The transverse-field Ising model on a 6-site fragment of the square lattice, at Γ = 1

With Pauli matrices on 6 sites, H = C − Γ Σ Xᵢ and C = Σ J ZᵢZⱼ over 6 bonds:
J = 2 on 1–3, 5–6
J = 1 on 1–2, 2–4, 3–4, 3–5
Bound the lowest energy E₀.

Bounds are rounded outwards (lower ones down, upper ones up), and the values g(b) are rounded down before they are summed. Errors come from the printed bounds.

C is least, −8, in 2 configurations, such as {1,4,5} down. So −8 − 6×1 = −14 ≤ E₀ ≤ −8. Give each site half of its bonds' energy, of size at most ½Σ|J|. Xᵢ anticommutes with that, so E₀ ≥ −3×√(1² + 1²) − 2×√(1² + 1.5²) − √(1² + 2²) ≥ −10.085.

No off-diagonal element is positive, so E₀ ≥ min Hψ/ψ over configurations, for any ψ > 0 (Barta). Take ψ = r^(C/2) with r = 0.672. If flipping site i raises C by 2bᵢ, then Hψ/ψ = Σ g(bᵢ) with g(b) = −b/2 − 0.672ᵇ, which is at least −2.204 at b = 4, −1.804 at 3, −1.452 at 2, −1.172 at 1, −1 at 0, −0.989 at −1, −1.215 at −2, −1.796 at −3, −2.904 at −4. The worst configuration at each value of C:
C | configurations | down spins of the worst | Hψ/ψ
−8 | 2 | {1,4,5} | g(4) + 2g(3) + 3g(2) ≥ −10.168
−6 | 2 | {2,3,5} | g(3) + 4g(2) + g(1) ≥ −8.784
−4 | 8 | {2,3} | g(4) + g(3) + 2g(2) + g(−1) + g(−2) ≥ −9.116
−2 | 14 | {1,4} | g(3) + 3g(2) + g(−2) + g(−3) ≥ −9.171
0 | 12 | {1,3,4,5} | 2g(2) + g(1) + g(0) + g(−1) + g(−4) ≥ −8.969
2 | 14 | {5} | g(3) + g(2) + 3g(−2) + g(−3) ≥ −8.697
4 | 8 | {1…5} | g(2) + g(1) + 2g(−2) + g(−3) + g(−4) ≥ −9.754
6 | 2 | {1,2,3,4} | g(−1) + 4g(−2) + g(−3) ≥ −7.645
8 | 2 | {} | 3g(−2) + 2g(−3) + g(−4) ≥ −10.141
So Barta's bound is E₀ ≥ −10.168.

The eigenvector certifies −9.32027 ≤ E₀ ≤ −9.32026. It has mean X ≈ 0.48, and weight ≈ 0.68 on the 2 minima of C. Optimized Barta and Rayleigh bounds, with sizes counted after symmetry, and errors from that upper end relative to the 1.32026 that it gains below −8:
  log ψ ∝ C (1 parameter): −10.164 (64%) and −9.061 (20%)
  a weight per bond (6 parameters): −10.015 (53%) and −9.138 (14%)
  + ZᵢZⱼ at distance 2 (11 parameters): −9.513 (15%) and −9.281 (3.0%)
  + all ZᵢZⱼ (15 parameters): −9.424 (7.9%) and −9.303 (1.3%)
  + any function of each bᵢ (16 parameters): −9.387 (5.1%) and −9.309 (0.85%)
Minimizing ⟨H⟩ subject only to ⟨O†O⟩ ≥ 0 needs no enumeration. It gives −9.542 (17%; 51 moments) with O spanned by 1 and single Paulis, −9.542 (17%; 82 moments) with bond ZZ too and −9.336 (1.2%; 317 moments) with all bond strings.

The two simple lower bounds at other fields, each retuned:
Γ | anticommutation ≥ | r | Barta ≥ | E₀ ≤
0.25 | −8.15 | 0.45 | −8.21 | −8.07
3 | −19.81 | 0.852 | −19.83 | −19.02
10 | −60.58 | 0.9514 | −60.58 | −60.30